Intensity-dependent Rabi model with a Stark term: which of two sectors lies lower

A doublet (σz = ±1, σ₊ = σ₋† = |↑⟩⟨↓|) couples to an untruncated oscillator a. In units of a's quantum,
H = a†a + 0.25σz + 0.25σz a†a + 0.2(a√(a†a) + √(a†a)a†)(σ₊ + σ₋).
E₁ is the lowest energy among the states that H connects to |0,↓⟩ (no quanta), and E₂ the same for |0,↑⟩. Enclose E₂ − E₁.

Bounds, which may include a small safety margin, are rounded outwards (lower ones down, upper ones up), and pivots are rounded down. Gaps come from the printed numbers.

First sector. a√(a†a)σ₊ annihilates |0,↓⟩, and √(a†a)a†σ₊ and √(a†a)a†σ₋ alternately generate |0,↓⟩, |1,↑⟩, |2,↓⟩, |3,↑⟩, |4,↓⟩, …. In this chain d(n) = ⟨n|H|n⟩ and β(n) = ⟨n−1|H|n⟩², counting sites from 0.
|2j,↓⟩: d(2j) = 2j − 0.25 − 0.25(2j) = 1.5j − 0.25, β(2j) = 0.04(2j)².
|2j+1,↑⟩: d(2j+1) = (2j+1) + 0.25 + 0.25(2j+1) = 2.5j + 1.5, β(2j+1) = 0.04(2j+1)².
Thus d = −0.25, 1.5, 1.25, 4, 2.75, 6.5, 4.25, 9, … and β = 0, 0.04, 0.16, 0.36, 0.64, 1, 1.44, 1.96, ….

Second sector. a√(a†a)σ₋ annihilates |0,↑⟩, and √(a†a)a†σ₋ and √(a†a)a†σ₊ alternately generate |0,↑⟩, |1,↓⟩, |2,↑⟩, |3,↓⟩, |4,↑⟩, ….
|2j,↑⟩: d(2j) = 2j + 0.25 + 0.25(2j) = 2.5j + 0.25, β(2j) = 0.04(2j)².
|2j+1,↓⟩: d(2j+1) = (2j+1) − 0.25 − 0.25(2j+1) = 1.5j + 0.5, β(2j+1) = 0.04(2j+1)².
Thus d = 0.25, 0.5, 2.75, 2, 5.25, 3.5, 7.75, 5, … and β = 0, 0.04, 0.16, 0.36, 0.64, 1, 1.44, 1.96, ….

In the first sector, ψ = (50, −6, 2) has Σψ² = 2540 and Σdψ² = −625 + 54 + 5 = −566, and the links subtract 2(300√0.04 + 12√0.16) ≥ 129.6, so ⟨H⟩ ≤ (−566 − 129.6)/2540 ≤ −0.273. For any weight q > 0, a link can lower the energy by at most qψ(n)² + (β/q)ψ(n−1)², by a completed square. So H ≥ diag R, with R(n) = d(n) − q(n) − β(n+1)/q(n+1) and q(0) = 0. In the second sector, q(2j) = 0.5(2j) and q(2j+1) = 0.5(2j+1) give
R(2j) = 2.5j + 0.25 − 0.5(2j) − 0.08(2j+1) = 1.34j + 0.17,
R(2j+1) = 1.5j + 0.5 − 0.5(2j+1) − 0.08(2j+2) = 0.34j − 0.16.
Beyond site 3, R(n) ≥ R(5) = 0.52 ≥ x = 0.12, so there the pivots of H − x, eliminated inwards by p(n) = d(n) − x − β(n+1)/p(n+1), are at least q(n). From q(4) = 2, rounding down:
p(3): 1.88 − 0.64/2 → 1.56
p(2): 2.63 − 0.36/1.56 → 2.399
p(1): 0.38 − 0.16/2.399 → 0.313
p(0): 0.13 − 0.04/0.313 → 0.002
All are positive, so E₂ ≥ 0.12 > −0.273 ≥ E₁.

Conversely, for E₂, ψ = (20, −13, 2, −1) has Σψ² = 574 and Σdψ² = 100 + 84.5 + 11 + 2 = 197.5, and the links subtract 2(260√0.04 + 26√0.16 + 2√0.36) ≥ 127.2, so ⟨H⟩ ≤ (197.5 − 127.2)/574 ≤ 0.123. For E₁, q(2j) = 0.64(2j) and q(2j+1) = 0.64(2j+1) give
R(2j) = 1.5j − 0.25 − 0.64(2j) − 0.0625(2j+1) = 0.095j − 0.3125,
R(2j+1) = 2.5j + 1.5 − 0.64(2j+1) − 0.0625(2j+2) = 1.095j + 0.735.
Beyond site 3, R(n) ≥ R(4) = −0.1225 ≥ x = −0.276, and from q(4) = 2.56:
p(3): 4.276 − 0.64/2.56 → 4.026
p(2): 1.526 − 0.36/4.026 → 1.436
p(1): 1.776 − 0.16/1.436 → 1.664
p(0): 0.026 − 0.04/1.664 → 0.001
Hence 0.393 ≤ E₂ − E₁ ≤ 0.123 + 0.276 = 0.399.

With more digits, and the two gaps' sum relative to the splitting of about 0.396:
last site kept | E₁ | E₂ | both gaps/splitting | decided | time
1 | [−0.2743, −0.2725] | [0.089, 0.140] | 0.13 | yes | 7 ms
2 | [−0.27418, −0.27396] | [0.1215, 0.1234] | 0.0054 | yes | 7 ms
3 | [−0.2740598, −0.2740539] | [0.12163, 0.12196] | 8.5e-4 | yes | 10 ms
4 | [−0.27405938, −0.27405877] | [0.1218336, 0.1218435] | 2.7e-5 | yes | 10 ms
So 0.395892 ≤ E₂ − E₁ ≤ 0.395903 from the last row, against 0.5 without the coupling. The last row's upper states have ⟨a†a⟩ ≈ 0.0165 and ⟨σz⟩ ≈ −0.971, against ⟨a†a⟩ ≈ 0.307 and ⟨σz⟩ ≈ 0.421 (uncertified).

With the couplings scaled by λ:
λ | E₂ − E₁
0.25 | [0.491, 0.492]
0.5 | [0.468, 0.469]
0.75 | [0.435, 0.436]
1 | [0.395, 0.396]
1.25 | [0.350, 0.351]
1.5 | [0.300, 0.301]
2 | [0.184, 0.185]